A local average in the hard-core lattice gas on the NbO net

The infinite NbO net has sites A, B and C in each cell (x,y,z). The bonds are A–B, A–B(−1,−1,0), A–C, A–C(−1,0,−1), B–C(0,1,0), B–C(0,0,−1) and their translates, where a bare letter means cell 0. Each site holds n = 0 or 1 particles. The Boltzmann weight has a factor (1 − nᵢnⱼ) for each bond and (1/2)^nᵢ for each site. Bound ⟨nᵢ⟩ on site B, averaged over the lattice's symmetries, in any periodic Gibbs state.

Bounds are rounded outwards (lower ones down, upper ones up), and the gaps between them come from the printed numbers.

Averaging over lattice symmetries keeps a state Gibbs. In a Gibbs state any finite set of free sites has Boltzmann probabilities given its boundary (the Dobrushin–Lanford–Ruelle equations), but the boundary's distribution is unknown. So any quantity's average lies between its least and greatest conditional mean, and terms that average to zero by symmetry may be added to it first. The tables give these conditional means, with one boundary state for each distinct row of means, and in each ⟨X⟩ is the wanted average. Boundary states that break an exclusion, or leave the free sites no allowed state, cannot occur and are left out.

Let site 0 = A be free, with the boundary 1 = B, 2 = B(−1,−1,0), 3 = C, 4 = C(−1,0,−1). Take X = n₀ and Y = (n₁ + n₂ + n₃ + n₄)/4. By symmetry ⟨X⟩ = ⟨Y⟩.
boundary | odds 0:1 | X | Y | X − (4/7)(X − Y) | X − (1/4)(X − Y)
0000 | 2:1 | 1/3 | 0 | 1/7 | 1/4
0001 | 1:0 | 0 | 1/4 | 1/7 | 0.063
0011 | 1:0 | 0 | 1/2 | 0.286 | 0.125
0111 | 1:0 | 0 | 3/4 | 0.429 | 0.188
1111 | 1:0 | 0 | 1 | 0.571 | 1/4
X − (4/7)(X − Y) is least at 0000 and 0001, so ⟨X⟩ ≥ 1/7. X − (1/4)(X − Y) is greatest at 0000 and 1111, so ⟨X⟩ ≤ 1/4.

Let sites 0 = B(−1,−1,0) and 1 = A be free, with the boundary 2 = A(−1,−1,0), 3 = C(−1,0,0), 4 = C(−1,−1,−1), 5 = B, 6 = C, 7 = C(−1,0,−1). Take X = (n₀ + n₁)/2, Y = (n₂ + n₃ + n₄ + n₅ + n₆ + n₇)/6, V = (n₀n₅ + n₁n₂)/2 and W = (n₃n₄ + n₆n₇)/2. By symmetry ⟨X⟩ = ⟨Y⟩ and ⟨V⟩ = ⟨W⟩.
boundary | odds 00:01:10 | X | Y | V | W | X − (3/7)(X − Y) − (1/7)(V − W) | X − (3/17)(X − Y) + (1/16)(V − W)
000000 | 2:1:1 | 1/4 | 0 | 0 | 0 | 1/7 | 0.206
000001 | 2:0:1 | 1/6 | 1/6 | 0 | 0 | 0.167 | 0.167
000011 | 2:0:1 | 1/6 | 1/3 | 0 | 1/2 | 0.310 | 0.165
000100 | 2:0:1 | 1/6 | 1/6 | 1/6 | 0 | 1/7 | 0.177
000101 | 2:0:1 | 1/6 | 1/3 | 1/6 | 0 | 0.214 | 337/1632
000111 | 2:0:1 | 1/6 | 1/2 | 1/6 | 1/2 | 0.357 | 0.205
001001 | 1:0:0 | 0 | 1/3 | 0 | 0 | 1/7 | 0.059
001011 | 1:0:0 | 0 | 1/2 | 0 | 1/2 | 0.286 | 0.057
001101 | 1:0:0 | 0 | 1/2 | 0 | 0 | 0.214 | 0.088
001111 | 1:0:0 | 0 | 2/3 | 0 | 1/2 | 0.357 | 0.086
011011 | 1:0:0 | 0 | 2/3 | 0 | 1 | 0.429 | 0.055
011111 | 1:0:0 | 0 | 5/6 | 0 | 1 | 0.500 | 0.085
101101 | 1:0:0 | 0 | 2/3 | 0 | 0 | 0.286 | 0.118
101111 | 1:0:0 | 0 | 5/6 | 0 | 1/2 | 0.429 | 0.116
111111 | 1:0:0 | 0 | 1 | 0 | 1 | 0.571 | 0.114
X − (3/7)(X − Y) − (1/7)(V − W) is least at 000000, 000100 and 001001, so ⟨X⟩ ≥ 1/7. X − (3/17)(X − Y) + (1/16)(V − W) is greatest at 000101, so ⟨X⟩ ≤ 337/1632.

Using every such identity gives a linear program for the boundary states' probabilities. Each row below adds one set of free sites, which replaces any that it contains. Gaps are relative to |⟨nᵢ⟩|, which is 0.170 at the last row's midpoint.
region added | unknowns | ⟨nᵢ⟩ ≥ | ⟨nᵢ⟩ ≤ | gap | time
each single site | 6 | 0.142 | 0.250 | 64% | <0.01 s
B(−1,−1,0), A | 21 | 0.142 | 0.185 | 25% | 0.01 s
A, B, A(1,1,0) | 72 | 0.153 | 0.185 | 19% | 0.03 s
C(−1,−1,−1), B(−1,−1,0), A | 160 | 0.161 | 0.185 | 14% | 0.07 s
B(−1,−1,0), A, B, A(1,1,0) | 298 | 0.161 | 0.180 | 11% | 0.2 s
C(−1,0,−1), B(−1,0,0), A, B, A(0,1,0) | 1,266 | 0.164 | 0.175 | 6.5% | 5 s
C(−1,0,−1), B(−1,0,0), A, B, A(0,1,0), C(0,1,0) | 592 | 0.164 | 0.175 | 6.5% | 0.5 s

In row 4, the range is [0.000, 0.334] from one region and its own symmetries alone, [0.148, 0.196] with identities between single sites and [0.159, 0.185] with those between pairs. The largest shifts, in total variation, that each neighbour alone can cause in a site's distribution sum to as much as 4×1/3 ≈ 1.33, so Dobrushin's criterion does not apply. With the weight (1/2)^(nᵢ) changed to w^(nᵢ), row 4 gives [0.106, 0.110] at w = 1/5, [0.137, 0.149] at w = 1/3, [0.177, 0.214] at w = 2/3 and [0.186, 0.234] at w = 4/5.